Zero-range trimers of one atom each of ⁸⁸Sr, ⁷Li and ⁶Li

One atom each of ⁸⁸Sr, ⁷Li and ⁶Li are at rest in the continuum, with orbital angular momentum L = 0. Units are such that ħ²/2m = 3/44, 6/7 and 1. The ⁸⁸Sr–⁶Li and ⁷Li–⁶Li pairs alone have zero-range s-wave forces, which act only while the third particle's wave number q is below Λ = 1. The scattering length is a₁ = −20, −200, −1000, ∞, 5000, 300 or 40 for the first, with a₂ = ∞. Enclose the trimers' energies E = −B.

Bounds and ranges are rounded outwards (lower ends down, upper ends up), with λ and each entry of Schur's maximum rounded up. Percentage excesses and successive ratios come from the printed bounds.

Counting levels. Below the dimer threshold, the number of levels under −B equals the number of eigenvalues above 1 of the Skorniakov–Ter-Martirosian kernel K(q, q′) on 0 < q < Λ (Birman–Schwinger). With k = ħ²/2m, a pair ij and its spectator l have kinetic energy κp² + νq², where κ = kᵢ + kⱼ and ν = kₗ + kᵢkⱼ/κ, and d(q) is the pair's inverse scattering amplitude. Passing a particle k from a pair κ to a pair κ′ contributes w/(π sin φ) times the Legendre function Q₀(z) = artanh(1/z), where sin φ = k/√(κκ′) and w counts the exchanges:
⁸⁸Sr–⁶Li has κ = 47/44 and ν ≈ 0.9210, so d₁(q) = √(0.8622q² + (44/47)B) − 1/a₁;
⁷Li–⁶Li has κ = 13/7 and ν ≈ 0.5297, so d₂(q) = √(0.2852q² + (7/13)B) − 1/a₂;
w = 1 and sin φ ≈ 0.7100 give K₁₂ ≈ 0.4483 Q₀[((13/7)q² + (47/44)q′² + B)/(2qq′)]/√(d₁(q) d₂(q′)).
K is symmetric, and its other blocks vanish. These decimals are rounded, and everything is calculated from the unrounded κ, ν and sin φ.

Scale invariance. At B = 1/a = 0 and without the cut-off, each block multiplies q^(is − 1/2) by 2w sinh(φs)/[s sin 2φ cosh(πs/2)], with q measured in units of √κ. At s = 0 these form the matrix [0, 1.57903; 1.57903, 0], whose top eigenvalue is at most λ = 1.58. It falls to 1 at s₀ ∈ [0.69606, 0.69607], so when every a is infinite there is an Efimov tower, with energy ratios tending to exp(2π/s₀) ≈ 8.32×10³. Since Q₀ is positive and falls as B grows, Schur's test rules out levels below −B if d(q) ≥ λq√(ν/κ) for all q < Λ. Take a₁ = ∞. The worst q is Λ, so B ≤ max of κ(λΛ√(ν/κ) + 1/a)² − νΛ², that is of 1.38 and 0.793.

Sharper tests. A trace of K² or K⁴ below 1 also excludes levels. For two-sided bounds, K is interpolated at n Gauss points on each of about 9 panels (more at shallower depths). Analyticity bounds the error in the Hilbert–Schmidt norm by a δ ∝ 3⁻ⁿ, and no eigenvalue moves by more. For the lowest level:
test | B ≥ | B ≤ | its excess over the best lower bound | time
Schur's test | – | 1.38 | 70675% | <0.01 s
tr K² < 1 | – | 0.0280 | 1336% | 0.05 s
tr K⁴ < 1 | – | 0.00909 | 366% | 0.07 s
n = 7, δ ≈ 0.18 | – | 0.0166 | 751% | 0.2 s
n = 10, δ ≈ 0.0068 | 0.0017 | 0.0022 | 13% | 0.1 s
n = 14, δ ≈ 8.4×10⁻⁵ | 0.001947 | 0.001953 | 0.16% | 0.2 s
n = 19, δ ≈ 3.4×10⁻⁷ | 0.00194985 | 0.00194989 | 0.0021% | 0.2 s
At that level K's largest eigenvalues in size are about 1.000, −1.000, 0.393, −0.393 and 0.149; all but the 1 are slack in the traces. As the depth below threshold shrinks, the three highest eigenvalues rise (uncertified; the trace runs over all, unrounded):
depth | first | second | third | tr K²
0.2 | 0.3609 | 0.0394 | 0.00518 | 0.2636
0.02 | 0.7357 | 0.1876 | 0.0501 | 1.158
0.002 | 0.9977 | 0.3911 | 0.1473 | 2.348
0.0002 | 1.164 | 0.5882 | 0.2737 | 3.594
2×10⁻⁵ | 1.271 | 0.7573 | 0.4082 | 4.848
2×10⁻⁷ | 1.393 | 1.007 | 0.6580 | 7.358
2×10⁻⁹ | 1.455 | 1.167 | 0.8582 | 9.868

The spectrum, with n = 19 (14 for the last column) and up to five levels. Depths are measured from the threshold.
a₁ | threshold B | depths of the levels | any other is shallower than
−20 | 0 | none found | 9×10⁻¹⁰
−200 | 0 | [0.001612, 0.001613] | 9×10⁻¹⁰
−1000 | 0 | [0.001880, 0.001881] | 9×10⁻¹⁰
∞ | 0 | [0.0019498, 0.0019499]; [2.3392×10⁻⁷, 2.3395×10⁻⁷] | 9×10⁻¹⁰
5000 | 4.273×10⁻⁸ | [0.001963, 0.001964]; [3.745×10⁻⁷, 3.746×10⁻⁷] | 9×10⁻¹⁰
300 | 1.187×10⁻⁵ | [0.002179, 0.002180]; [2.268×10⁻⁸, 2.270×10⁻⁸] | 1×10⁻⁹
40 | 0.0006676 | [0.003423, 0.003425] | 7×10⁻⁸
At a = ∞ successive ratios lie in [8334, 8336], against the limit of about 8.32×10³.